A donor in a parabolic well and a perpendicular magnetic field

The confinement has ω_z = 0.1, and B = 0.5 lies along z. In effective atomic units and without spin, H = ½(p + A)² + 0.005z² − 1/r, with A = (−0.25y, 0.25x, 0). Enclose E, the lowest level with L_z = m = 0 and even parity under z → −z, in the 3D continuum.

Bounds, including intermediate ones, are rounded outwards (lower ones down, upper ones up), and each ε up to which W ≥ 0 is proved is rounded down. Gaps and percentages come from the printed numbers.

In this sector H = H₀ − 1/r with H₀ = ½p² + 0.03125ρ² + 0.005z², where ρ² = x² + y². Its transverse frequency is 0.25. Its spectrum in the sector starts at E₀ = 0.25 + 0.5·0.1 = 0.3.

Dropping the harmonic terms leaves the Coulomb level n = 1, so E ≥ −1/2. By the diamagnetic inequality, 0.495(p + A)² − 1/r ≥ −0.5/0.99. The rest of H is at least 0.0074, so E ≥ −0.4977. Giving 0.465p² to the attraction puts its level n = 1 at −0.5/0.93. Then H₀ − 0.465p² starts at 0.3·√0.07 ≥ 0.0793. Together, E ≥ −0.4584. From above, the trial function e^(−λr) with nℓ = 1s has ⟨H⟩ = 0.5λ² − λ + 0.0675/λ², and λ = 1.1 gives E ≤ −0.4392.

To prove E ≥ ε, show that H − ε has no negative eigenvalue. For a share t of the kinetic energy, write H − ε = [t(p² + λ²)/2 − 1/r] + W. The bracket is diagonal in the Sturmians, which are Coulomb functions with the common exponent λ and ⟨1/r⟩ = 1. Its entries are tλn − 1, with n = radial nodes + ℓ + 1, so only the first few are negative. If W ≥ 0, then W ≥ WP(PWP)⁻¹PW for any projector P (Aronszajn), and with P on a few Sturmians that leaves a finite matrix. For one function φ, with w = ⟨s, Wφ⟩ on each Sturmian s, the determinant changes sign, so that one negative eigenvalue is lifted, if ⟨φ, Wφ⟩ + Σw²/(tλn − 1) < 0. Sturmians left out of a table have w = 0.

Take t = 0.801, λ = 1.2 and ε = −0.4434. Then H₀ − 0.4005p² starts at 0.3·√0.199 ≥ 0.13382. That is at least ε + tλ²/2 = 0.13332, so W ≥ 0. For the single Sturmian φ with nℓ = 1s,
  Wφ = [0.2388/r − 0.2766 + 0.03125ρ² + 0.005z²]φ.
The table has each operator's element between s and φ at λ = 1. By scaling, w is their sum with the weights −0.2766/1.2 = −0.2305, 0.03125/1.2³ ≈ 0.018084 and 0.005/1.2³ ≈ 0.0028935, plus 0.2388 for s = φ.
s (nℓ) | overlap | ρ² | z² | w | tλn − 1 | w²/(tλn − 1)
1s | 1 | 2 | 1 | 0.04736 | −0.0388 | −0.05781
2s | −√2/2 | −3√2 | −3√2/2 | 0.08013 | 0.9224 | 0.006961
3s | 0 | 2√3 | √3 | 0.06766 | 1.8836 | 0.002430
3d | 0 | −√6 | √6 | −0.03721 | 1.8836 | 7.351e-4
4s | 0 | −1 | −1/2 | −0.01953 | 2.8448 | 1.3e-4
4d | 0 | 1 | −1 | 0.01519 | 2.8448 | 8.1e-5
The last column and ⟨φ, Wφ⟩ = 0.04736 add up to −1.1e-4 < 0. That lifts the bracket's only negative entry, so E ≥ −0.4434.

Now P takes all Sturmians with n ≤ N. The upper bound is Rayleigh–Ritz's in the same shells, with its own λ, and both are checked in interval arithmetic.
N | functions | λ | t | lower | upper | gap/binding | seconds, given λ
1 | 1 | 1.2 | 0.801 | −0.44332 | −0.4392 | 0.0055 | 0.02
2 | 2 | 1.5 | 0.568 | −0.44321 | −0.4417 | 0.0020 | 0.01
3 | 4 | 1.2 | 0.801 | −0.442958 | −0.44282 | 1.9e-4 | 0.01
5 | 9 | 1.2 | 0.801 | −0.4429394 | −0.4429346 | 6.5e-6 | 0.01
7 | 16 | 1.5 | 0.5688 | −0.44293757 | −0.44293714 | 5.8e-7 | 0.02
The binding energy obeys 0.74293714 ≤ E₀ − E ≤ 0.74293757, and relative gaps use its lower end. The earlier lower bounds fall short of the best upper one by 7.7% (free atom), 7.4% (diamagnetic inequality), 2.1% (shared kinetic energy) and 0.062% (one-function projection).

Perturbation theory from −1/2 adds 0.0675 at first order, and −0.016327 (ℓ = 0) and −0.0022969 (ℓ = 2) at second order. Its total, −0.45112, is below the best lower bound by 1.1% of the binding energy.

At N = 3 and λ = 1.2, a small t leaves more Sturmians with tλn < 1, and a large t makes W ≥ 0 fail sooner:
t | 1/(tλ) | W ≥ 0 is proved up to ε = | lower
0.08 | 10.4 | 0.2301 | none found
0.2 | 4.17 | 0.1243 | none found
0.4 | 2.08 | −0.0557 | −0.44346
0.801 | 1.04 | −0.4429 | −0.442958
0.9 | 0.926 | −0.5532 | −0.554

The best Ritz function's moments (uncertified), with the first trial's in brackets, are ⟨1/r⟩ ≈ 1.09 (1.10), ⟨ρ²⟩ ≈ 1.48 (1.65) and ⟨z²⟩ ≈ 0.837 (0.826). The weights of ℓ = 0 and 2 are 0.99904 and 9.6e-4.

Other levels, bounded the same way:
sector | level | lower | upper | level − E ≥ | ≤
m = 0, odd in z | 1 | 0.06797 | 0.06798 | 0.51090 | 0.51092
m = −1, even in z | 1 | −0.08770 | −0.08769 | 0.35523 | 0.35525
m = −1, odd in z | 1 | 0.13796 | 0.13798 | 0.58089 | 0.58092

The sector's lowest level of H + gρ² is concave in g, and its slope is the mean ⟨ρ²⟩. So the chords between lower bounds at ±g and E ≤ −0.44293714 enclose that mean.
g | lower at g | lower at −g | mean ≥ | ≤
0.009 | −0.42994659 | −0.45663219 | 1.443 | 1.522
0.0009 | −0.44160937 | −0.44427298 | 1.4753 | 1.4843
0.00009 | −0.44280439 | −0.44307096 | 1.475 | 1.487
The magnetic moment is −dE/dB = −0.125⟨ρ²⟩, so it lies between −0.1856 and −0.1844.